The second electron miniband of a nonpolar ZnO/MgZnO superlattice with eight layers in 7.9 nm

At zero in-plane momentum, an electron's envelope u(z) has H = −(d/dz) p (d/dz) + V, with p = (38.1/m) meV nm² for a relative mass m. These model layers repeat without end:

layer | material | d (nm) | V (meV) | m
1 | Mg0.3Zn0.7O | 1 | 420 | 0.3
2 | ZnO | 1.5 | 0 | 0.24
3 | Mg0.3Zn0.7O | 0.8 | 420 | 0.3
4 | ZnO | 1.2 | 0 | 0.24
5 | Mg0.3Zn0.7O | 0.5 | 420 | 0.3
6 | ZnO | 1.2 | 0 | 0.24
7 | Mg0.3Zn0.7O | 0.5 | 420 | 0.3
8 | ZnO | 1.2 | 0 | 0.24

Enclose miniband 2 for all Bloch vectors, in meV.

All bounds are rounded outwards (lower ones down, upper ones up). Widths, gaps and percentages come from the printed bounds.

A free (Neumann) cut lets u jump, so it can only lower the levels. A hard (Dirichlet) one forces u = 0, and can only raise them. Neither leaves any dependence on the Bloch vector. Cutting all eight interfaces leaves boxes with levels V + p(jπ/d)², from j = 0 if free and j = 1 if hard. Here p ≈ 127.00, 158.75, 127.00, 158.75, 127.00, 158.75, 127.00, 158.75 and pπ²/d² ≈ 1253.4, 696.36, 1958.5, 1088.1, 5013.8, 1088.1, 5013.8, 1088.1. Rounded outwards, the free levels start 0, 0, 0 and the hard ones 697, 1089, 1089.

Cutting through the middles of layers 1, 3, 5 and 7 leaves four wells.

between layers | lowest free levels ≥ | lowest hard levels ≤
1 and 3 | 127.8, 537.3 | 269.3, 1092.8
3 and 5 | 128.8 | 430.1
5 and 7 | 111.7, 762.9 | 496.2
7 and 1 | 136.8 | 400.7, 1623.5

Sorted, these put miniband 2 in [127.8, 400.7] and miniband 3 above 128.8, which doesn't separate them.

Each level is certified by a count. A layer's solution with end values u and w gives ⟨H − E⟩ = a(u² + w²) − 2buw, where q = √(|E − V|/p), a = pq cot qd and b = pq/sin qd (hyperbolic if E < V). Adding these forms gives an exact Schur complement, a cyclic matrix in which neighbouring interfaces couple by −b (the last by +b if u is antiperiodic). So the levels below E number Σ ⌊qd/π⌋, over layers with E > V, plus that matrix's negative pivots (Wittrick–Williams).

By Floquet theory the bottom of miniband 2 is the second antiperiodic level. At E = 154.8, with p and q unrounded in the later columns:

layer | E − V | q | qd | a | b
1 | −265.2 | 1.4451 | 1.445 | 205.12 | 91.62
2 | 154.8 | 0.9875 | 1.481 | 14.08 | 157.39
3 | −265.2 | 1.4451 | 1.156 | 223.88 | 128.22
4 | 154.8 | 0.9875 | 1.185 | 63.67 | 169.20
5 | −265.2 | 1.4451 | 0.723 | 296.73 | 233.18
6 | 154.8 | 0.9875 | 1.185 | 63.67 | 169.20
7 | −265.2 | 1.4451 | 0.723 | 296.73 | 233.18
8 | 154.8 | 0.9875 | 1.185 | 63.67 | 169.20

From the interface before layer 1, the diagonal is 268.79, 219.20, 237.96, 287.55, 360.40, 360.40, 360.40, 360.40 and the corner entry 169.20. These rounded entries have pivots 269, 188, 106, 133, 145, −15.4, 2216, 0.66, of the same signs as the exact ones, so the count is 0 + 1 = 1 and the bottom is above 154.8.

The top of miniband 2 is the second periodic level. At E = 194.2:

layer | E − V | q | qd | a | b
1 | −225.8 | 1.3334 | 1.333 | 194.6282 | 95.9351
2 | 194.2 | 1.1060 | 1.659 | −15.5358 | 176.2686
3 | −225.8 | 1.3334 | 1.067 | 214.8401 | 132.2107
4 | 194.2 | 1.1060 | 1.327 | 43.6307 | 180.9223
5 | −225.8 | 1.3334 | 0.667 | 290.5634 | 236.1154
6 | 194.2 | 1.1060 | 1.327 | 43.6307 | 180.9223
7 | −225.8 | 1.3334 | 0.667 | 290.5634 | 236.1154
8 | 194.2 | 1.1060 | 1.327 | 43.6307 | 180.9223

From the interface before layer 1, the diagonal is 238.2589, 179.0924, 199.3043, 258.4708, 334.1941, 334.1941, 334.1941, 334.1941 and the corner entry −180.9223. These rounded entries have pivots 238, 140, −21.9, 1057, 303, 150, 116, −0.044, of the same signs as the exact ones, so the count is 0 + 2 = 2 and the top is below 194.2.

Bisecting on the same count gives the levels for each choice of cut:

cut at | bottom ≥ | top ≤ | excess over the last row's width | time
every interface | 0 | 1089 | 2668% | –
every barrier | 127.8 | 400.7 | 594% | 0.2 s
middle of layer 1 only | 153.2 | 199.2 | 17% | 54 ms on average
middle of layer 2 only | 154.6 | 225.7 | 81% | –
middle of layer 3 only | 146.9 | 210.8 | 62% | –
middle of layer 4 only | 146.7 | 194.3 | 21% | –
middle of layer 5 only | 141.0 | 203.7 | 59% | –
middle of layer 6 only | 140.6 | 225.7 | 116% | –
middle of layer 7 only | 147.7 | 213.8 | 68% | –
middle of layer 8 only | 154.0 | 198.7 | 14% | –
no cut | 154.86 | 194.20 | – | 69 ms

The free cut in layer 5 loses about 14 at the bottom. Adding γu² just after it and subtracting γu² just before it changes nothing in the uncut crystal, but makes the bound 154.78 at γ = −560, 154.86 at γ = −1100 and 154.84 at γ = −2300 meV nm. These γ are chosen from the uncut crystal's edge state, as about half, once and twice its p(du/dz)/u ≈ −1128 there.

With no cut, the bottom is also at most 154.87 and the top at least 194.19, so the width lies in [39.32, 39.34]. Miniband 1 ends in [139.70, 139.71], so the gap below lies in [15.15, 15.17]. Miniband 3 starts in [226.82, 226.83], so the gap above lies in [32.62, 32.64].